A Peierls distortion of the spinless t–V model on the two-leg ladder at n = 1/2

Spinless fermions move on an infinite one-dimensional lattice with sites A, B, C and D in each cell. Each cell's bonds, with the far end's cell offset in brackets, are of two types:
  α (legs): A–C, B–D, C–A(1), D–B(1), with t = 1
  β (rungs): A–B, C–D, with t = 1.5
Each site has three bonds.

  H = Σ_bonds [−t T_ij + V q_i q_j],

with T_ij = c†_i c_j + h.c. and q_i = n_i − ½. Here V = −0.5. There are n = 1/2 fermions per site, or 2 per cell, and e is the ground-state energy per site. A static distortion multiplies t by 1 + u on A–C and D–B(1), and by 1 − u on B–D and C–A(1), at an elastic cost Ku² per site, with |u| ≤ 1. For which K does the minimum of Φ = e(u) + Ku² provably lie at u ≠ 0, and where?

Bounds on e, Φ and |u| are rounded outwards (lower ones down, upper ones up), and the limits on K down. Gaps come from the printed numbers.

Lower bounds come from Anderson's argument. In a symmetry-averaged state equivalent terms have equal means, so one cell of H has the same mean as any cluster operator h with the same total coefficient for each type of term. That mean is at least the lowest level of h over all particle numbers. All sites are equivalent. At u ≠ 0 only the symmetries that keep the distortion count, so some types split. The coefficients are optimized on the sites A0 B0 C0 D0 A1 B1, and then on A0 B0 C0 D0 A1 B1 C1 D1 A2 B2 C2 D2 B3, in 3 s a point. Sites are named by position, so B1 is site B of cell 1. Upper bounds are from matrix-product states of bond dimension up to 56. The gap between the two is given relative to the energy 0.7909 that the undistorted trial state gains over uncorrelated sites, filled at random. These have energy 0.

At u = 0, with sites numbered from 1 as listed, the coefficients on six sites round to
  h = −4(T_13 + T_24 + T_35 + T_46)/4 − 1.34(T_12 + T_56)/2 − 1.66 T_34 − 2(q_1 q_3 + q_2 q_4 + q_3 q_5 + q_4 q_6)/4 − 0.04(q_1 q_2 + q_5 q_6)/2 − 0.96 q_3 q_4.
With 0, 1, 2, … fermions the lowest levels are about −0.75, −2.72, −3.27, −3.433, −3.27, −2.72, −0.75. The proved minimum gives e ≥ −3.4335/4 ≥ −0.8584.

At u = 0.5, the coefficients on six sites round to
  h = −3(T_13 + T_46)/2 − (T_24 + T_35)/2 − 1.44(T_12 + T_56)/2 − 1.56 T_34 − (q_1 q_3 + q_4 q_6)/2 − (q_2 q_4 + q_3 q_5)/2 − 0.33(q_1 q_2 + q_5 q_6)/2 − 0.67 q_3 q_4.
The levels are about −0.75, −2.82, −3.629, −3.629, −3.629, −2.82, −0.75. The proved minimum gives e ≥ −3.6291/4 ≥ −0.9073.

The table's other lower bounds, including all those on 13 sites, come from separate certificates that are not shown. Unless stated otherwise, what follows uses the better lower bound in each row.
u | lower bound, 6 sites | lower bound, 13 sites | upper bound | gap
0 | −0.8584 | −0.8034 | −0.7909 | 1.6%
0.1 | −0.8604 | −0.8075 | – | –
0.2 | −0.8663 | −0.8195 | −0.8118 | 0.97%
0.3 | −0.8762 | −0.8388 | −0.8336 | 0.66%
0.4 | −0.8897 | −0.8643 | −0.8608 | 0.44%
0.5 | −0.9073 | −0.8944 | −0.8924 | 0.25%
0.6 | −0.9387 | −0.9285 | −0.9276 | 0.11%
0.8 | −1.0158 | −1.0077 | −1.0065 | 0.15%
1 | −1.1252 | −1.0972 | – | –

The lattice distorts if some trial state has Φ below the lower bound at u = 0:
  u = 0.2: (−0.8034 + 0.8118)/0.2² proves it for K < 0.210
  u = 0.3: (−0.8034 + 0.8336)/0.3² proves it for K < 0.335
  u = 0.4: (−0.8034 + 0.8608)/0.4² proves it for K < 0.358
  u = 0.5: (−0.8034 + 0.8924)/0.5² proves it for K < 0.356
  u = 0.6: (−0.8034 + 0.9276)/0.6² proves it for K < 0.345
  u = 0.8: (−0.8034 + 1.0065)/0.8² proves it for K < 0.317
So u ≠ 0 for every K < 0.358. The bound from six sites would reach K < 0.231. If the trial energy at u = 0 were exact, the limit would be 0.522.

A symmetry reverses u, and e is concave in u since H is linear in it. So between grid points e lies above the chords of the lower bounds. At K = 0.29 the best trial state has Φ ≤ −0.9276 + 0.29 × 0.6² ≤ −0.8232.
range of u | slope of the chord | Φ is at least | verdict
0 to 0.1 | −0.041 | −0.8049 | excluded
0.1 to 0.2 | −0.12 | −0.8079 | excluded
0.2 to 0.3 | −0.193 | −0.8127 | excluded
0.3 to 0.4 | −0.255 | −0.8179 | excluded
0.4 to 0.5 | −0.301 | −0.8219 | excluded
0.5 to 0.6 | −0.341 | −0.8242 | possible
0.6 to 0.8 | −0.396 | −0.8261 | possible
0.8 to 1 | −0.4475 | −0.8221 | excluded
Solving for the crossings, and rounding outwards, leaves 0.53 ≤ |u| ≤ 0.79.

At K = 0.2, u = 0.8 gives Φ ≤ −0.8785, which leaves 0.78 ≤ |u| ≤ 1. At K = 0.6, u = 0 gives Φ ≤ −0.7909, which leaves |u| ≤ 0.26. At K = 2, u = 0 gives Φ ≤ −0.7909, which leaves |u| ≤ 0.09.